Bounds on Be₃¹⁰⁺ (isosceles triangle with apex angle 120°, R = 0.4 bohr) carried over from other molecules

Two electrons move in the continuum around fixed nuclei: Be(1) and Be(3) are each a distance R from Be(2), at an angle of 120°, where R = 0.4. In atomic units Ĥ = h₁ + h₂ + 1/r₁₂, with h = −∇²/2 − 4/r_Be(1) − 4/r_Be(2) − 4/r_Be(3). Energies omit the nuclear repulsion, 2·16/0.4 + 16/0.693 ≈ 103.09. The point group is C2v, with Be(1) at (0, 0.35, −0.07), Be(2) at (0, 0, 0.13) and Be(3) at (0, −0.35, −0.07). How well do certified results for other charges and sizes bound the energy E of its lowest singlet and triplet, with no new integral?

Bounds are rounded outwards (lower ones down, upper ones up), with L/κ and its weighted sum rounded down and the cost of missing charge up. Percentages come from the printed numbers.

Let another molecule have the certified lower bound L, and fit on some of these centres when enlarged κ times. Scaling gives κT − ΣZ/r + 1/r₁₂ ≥ L/κ with its charges Z, where T is the kinetic energy. Averaging over equivalent placings shares those charges out. From a library of solved molecules of comparable charge and size, a linear program picks some, with weights w that use no more repulsion than Ĥ has (Σw ≤ 1), and leave a share t = 1 − Σwκ ≥ 0 of T. If charges totalling z are missing once w is rounded down, they and tT are bounded like a hydrogenic atom, which costs z²/t for singlets and 5z²/(8t) for triplets. Then E is at least Σ wL/κ less that cost. Each row names a molecule, its charges and the centres that it is put on, and κ is the first two centres' distance here over that in the molecule (rounded up if irrational).

singlets of diatomics | L | κ | Z at Be(1) | Z at Be(2) | L/κ | w
Ne₂¹⁸⁺ (10, 10) on Be(1), Be(3) | −154.873 | 0.69282/0.4 ≈ 1.73206 | 10 | 0 | −89.416 | 0.246
BBe⁷⁺ (5, 4) on Be(2), Be(1) | −37.206 | 0.4/0.6 = 2/3 | 2 | 5 | −55.809 | 0.566
CBe⁸⁺ (6, 4) on Be(2), Be(1) | −54.199 | 0.4/0.4 = 1 | 2 | 6 | −54.199 | 0.162
OC¹²⁺ (8, 6) on Be(2), Be(1) | −103.824 | 0.4/0.3 = 4/3 | 3 | 8 | −77.868 | 0.024
weighted sum |  | 74806507/75000000 | 3.988 | 3.994 | −64.2333 | 0.998

With z = 2·0.012 + 0.006 and t = 193493/75000000, E ≥ −64.2333 − 0.3489 = −64.5822.

singlets of up to three centres | L | κ | Z at Be(1) | Z at Be(2) | L/κ | w
Li₃⁷⁺ (3, 3, 3) on Be(1), Be(2), Be(3) | −31.015 | 0.4/0.5 = 0.8 | 3 | 3 | −38.769 | 0.669
C₃¹⁶⁺ (6, 6, 6) on Be(1), Be(2), Be(3) | −115.328 | 0.4/0.3 = 4/3 | 6 | 6 | −86.496 | 0.323
N₂¹²⁺ (7, 7) on Be(1), Be(3) | −101.267 | 0.69282/0.3 ≈ 2.30941 | 7 | 0 | −43.850 | 0.007
weighted sum |  | 294609761/300000000 | 3.994 | 3.945 | −54.1817 | 0.999

With z = 2·0.006 + 0.055 and t = 5390239/300000000, E ≥ −54.1817 − 0.2499 = −54.4316. From above, the library's best singlet trial function for this shape, that of Li₃⁷⁺ (3, 3, 3) on Be(1), Be(2), Be(3), with κ = 0.8, has T ≤ 13.170, 1/r₁₂ ≤ 2.100 and Σ1/r ≥ 4.533 at Be(1)/Be(3) and 6.360 at Be(2), so E ≤ 13.170/0.8² + (2.100 − 8·4.533 − 4·6.360)/0.8 ≤ −53.926.

triplets of diatomics | L | κ | Z at Be(1) | Z at Be(2) | L/κ | w
NeO¹⁶⁺ (10, 8) on Be(2), Be(1) | −137.239 | 0.4/0.25 = 1.6 | 4 | 10 | −85.775 | 0.334
BeLi⁵⁺ (4, 3) on Be(2), Be(1) | −19.152 | 0.4/0.8 = 0.5 | 1.5 | 4 | −38.304 | 0.164
Be₂⁶⁺ (4, 4) on Be(1), Be(3) | −22.842 | 0.69282/1 ≈ 0.69283 | 4 | 0 | −32.970 | 0.296
C₂¹⁰⁺ (6, 6) on Be(1), Be(3) | −49.728 | 0.69282/0.8 ≈ 0.86603 | 6 | 0 | −57.421 | 0.205
weighted sum |  | 0.99901383 | 3.996 | 3.996 | −56.4612 | 0.999

With z = 2·0.004 + 0.004 and t = 0.00098617, E ≥ −56.4612 − 0.0913 = −56.5525.

triplets of up to three centres | L | κ | Z at Be(1) | Z at Be(2) | L/κ | w
Li₃⁷⁺ (3, 3, 3) on Be(1), Be(2), Be(3) | −26.588 | 0.4/0.5 = 0.8 | 3 | 3 | −33.235 | 0.654
C₃¹⁶⁺ (6, 6, 6) on Be(1), Be(2), Be(3) | −100.722 | 0.4/0.3 = 4/3 | 6 | 6 | −75.542 | 0.325
C₂¹⁰⁺ (6, 6) on Be(1), Be(2) | −67.590 | 0.4/0.2 = 2 | 3 | 6 | −33.795 | 0.014
N₂¹²⁺ (7, 7) on Be(1), Be(3) | −83.139 | 0.69282/0.3 ≈ 2.30941 | 7 | 0 | −36.001 | 0.006
weighted sum |  | 149758469/150000000 | 3.996 | 3.996 | −46.9760 | 0.999

With z = 2·0.004 + 0.004 and t = 241531/150000000, E ≥ −46.9760 − 0.0559 = −47.0319. From above, the library's best triplet trial function for this shape, that of Li₃⁷⁺ (3, 3, 3) on Be(1), Be(2), Be(3), with κ = 0.8, has T ≤ 15.632, 1/r₁₂ ≤ 1.325 and Σ1/r ≥ 4.744 at Be(1)/Be(3) and 5.024 at Be(2), so E ≤ 15.632/0.8² + (1.325 − 8·4.744 − 4·5.024)/0.8 ≤ −46.478.

Solving this system directly shows the losses. In brackets is each bound's distance from the direct upper bound, relative to the ionization energy (the ion's ground energy, from a separate trial function, less this level's upper bound: −28.438 + 54.020 = 25.582 for ¹A₁, −28.438 + 46.576 = 18.138 for ³B₂):

spin | direct enclosure | direct, without electron repulsion | carried lower bounds | carried upper bound
singlet | [−54.0200991, −54.0200750] | −56.884 (11%) | −64.5822 (41%), −54.4316 (1.6%) | −53.926 (0.37%)
triplet | [−46.5765898, −46.5765518] | −48.324 (9.6%) | −56.5525 (55%), −47.0319 (2.5%) | −46.478 (0.54%)

The carried bounds alone put the triplet at least 6.8941 above the singlet.